Barta bounds for the 7hφ level of FeH²⁶⁺ at R = 0.4

An electron in ℝ³ has H = −½Δ − 26/r_A − 1/r_B in atomic units, with A and B fixed 0.4 apart. With ξ = (r_A+r_B)/0.4 and η = (r_B−r_A)/0.4, 7hφ is ρ³e^(3iφ)f(ξ)g(η), in cylindrical ρ and φ, where f has one node and g has 2 nodes. We enclose its energy E without any integral.

Bounds are rounded outwards (lower ones down, upper ones up). Gaps come from the printed bounds.

For E = −(25/2)p², 2r_Ar_B(H−E) acts on fg as the sum of
X = −(ξ²−1)∂² − 8ξ∂ + p²(ξ²−1) − 10.8ξ and Y = −(1−η²)∂² + 8η∂ + p²(1−η²) − 10η.
X's second eigenvalue α and Y's third β grow with p and cancel at 7hφ, so α + β ≥ 0 at some p proves E ≥ −(25/2)p². Barta's inequality, applied between the nodes, keeps them within the ranges of Xf/f and Yg/g for trial functions with the right numbers of nodes. These ratios have poles unless Xf and Yg vanish at the nodes.

From below, take p = 0.772, t = (ξ−1)/(ξ+1) in [0,1), and f = (ξ+1)^(2.995) e^(−0.772ξ)h(t). Then Xf/f has the term (1.544×6.995 − 10.8)ξ ≥ 0.00028, and the rest is −16.6043 − 17.9550t − [t(1−t)²h″ + (4 + 0.902t − 7.99t²)h′]/h. Put h = (t−0.7729)exp(∫v dt) with v = ℓ + (t−0.7729)(−0.485), where ℓ ≈ 0.9516 has the least degree that makes Xf vanish at 0.7729. That makes the rest
−16.7348 − 7.1906t + 11.0284t² − 6.9882t³ + 1.7571t⁴ − 0.2352t⁵,
whose turning and end values are −16.7348 at t = 0, −18.3820 at 0.65, −18.3536 at 0.91 and −18.3633 at 1. Adding the ξ term's 0.00028, α ≥ −18.382.
Put g = (η+0.175)(η−0.467)exp(∫v dη) with v = ℓ + (η+0.175)(η−0.467)(0.001), where ℓ ≈ 0.8344 − 0.0064η has the least degree that makes Yg vanish at −0.175 and 0.467. Then Yg/g = 0.5960 − 10η − 0.5960η² − (1−η²)(0.6893 − 0.0092η + 0.0017η² − (1×10⁻⁵)η³ + (1×10⁻⁶)η⁴) + 8η(0.8343 − 0.0067η + 0.001η²) − (−18.5104 − 3.3298η + 0.0263η² − 0.004η³), the last bracket coming from differentiating the factor (η+0.175)(η−0.467). That is
18.4170 + 0.0135η + 0.0115η² + 0.0028η³ + 0.0017η⁴ − (1×10⁻⁵)η⁵ + (1×10⁻⁶)η⁶,
whose turning and end values are 18.4140 at η = −1, 18.4127 at −0.66 and 18.4466 at 1. So β ≥ 18.412, α + β ≥ 0.03, and E ≥ −(25/2)(0.772)² ≥ −7.450. Here and below, coefficients are shown rounded, but each step and value uses the exact ones.

From above, take p = 0.77, and f = (ξ+1)^(3.012) e^(−0.77ξ)h(t). Then Xf/f has the term (1.54×7.012 − 10.8)ξ ≤ −0.00152, and the rest is −16.6865 − 18.1081t − [t(1−t)²h″ + (4 + 0.944t − 8.024t²)h′]/h. Put h = (t−0.7739)exp(∫v dt) with v = ℓ + (t−0.7739)(−1.034), where ℓ ≈ 0.9502 has the least degree that makes Xf vanish at 0.7739. That makes the rest
−18.5194 − 5.2323t + 16.6642t² − 16.5674t³ + 5.7581t⁴ − 1.0692t⁵,
whose turning and end values are −18.5194 at t = 0, −19.0276 at 0.23, −18.4899 at 0.73 and −18.9659 at 1. Adding the ξ term's −0.00152, α ≤ −18.491.
Put g = (η+0.175)(η−0.467)exp(∫v dη) with v = ℓ + (η+0.175)(η−0.467)(0.001), where ℓ ≈ 0.8344 − 0.0064η has the least degree that makes Yg vanish at −0.175 and 0.467. Then Yg/g = 0.5929 − 10η − 0.5929η² − (1−η²)(0.6893 − 0.0092η + 0.0017η² − (1×10⁻⁵)η³ + (1×10⁻⁶)η⁴) + 8η(0.8343 − 0.0067η + 0.001η²) − (−18.5104 − 3.3298η + 0.0263η² − 0.004η³)
= 18.4140 + 0.0135η + 0.0146η² + 0.0028η³ + 0.0017η⁴ − (1×10⁻⁵)η⁵ + (1×10⁻⁶)η⁶,
whose turning and end values are 18.4140 at η = −1, 18.4106 at −0.51 and 18.4466 at 1. So β ≤ 18.447, α + β ≤ −0.044, and E ≤ −(25/2)(0.77)² ≤ −7.411.

At p = 0.772, α's floor −18.382 becomes −23.26 with the node 0.7729 at 0.7629, −24.41 with the node 0.7729 at 0.7829 and −18.45 without the coefficient −0.485. At p = 0.772, β's floor 18.412 becomes 15.36 with the node −0.175 at −0.225, 9.44 with the node −0.175 at −0.125, 8.15 with the node 0.467 at 0.417, 14.24 with the node 0.467 at 0.517 and 18.411 without the coefficient 0.001. Without (ξ+1)^(2.995), Xf/f would fall like −4.624ξ and give no bound.

Tuning p, the nodes and the polynomials in the two exponents, of the listed degrees in t and η, gives these bounds on E. It starts from a fit to the finite-difference results below. The slack is how far the floors lie under α and β at the true p.
degrees | lower | upper | gap/(−E) | slack under α, β | time
1, 2 | −7.46 | −7.08 | 5.1% | 0.07, 0.002 | 60 ms
1, 3 | −7.46 | −7.08 | 5.1% | 0.07, 8×10⁻⁵ | 70 ms
2, 4 | −7.442 | −7.427 | 0.20% | 0.01, 6×10⁻⁶ | 70 ms
2, 5 | −7.442 | −7.427 | 0.20% | 0.01, <10⁻⁶ | 70 ms
3, 6 | −7.4394 | −7.4373 | 0.028% | 0.0006, <10⁻⁶ | 0.1 s
4, 8 | −7.43930 | −7.43919 | 0.0015% | 0.0001, <10⁻⁶ | 90 ms
5, 10 | −7.439277 | −7.439256 | 0.00028% | 8×10⁻⁶, <10⁻⁶ | 0.2 s

Finite differences, uncertified, give E ≈ −7.43927 and α = −β ≈ −18.42, with f vanishing at t ≈ 0.773 and g vanishing at η ≈ −0.175 and 0.467.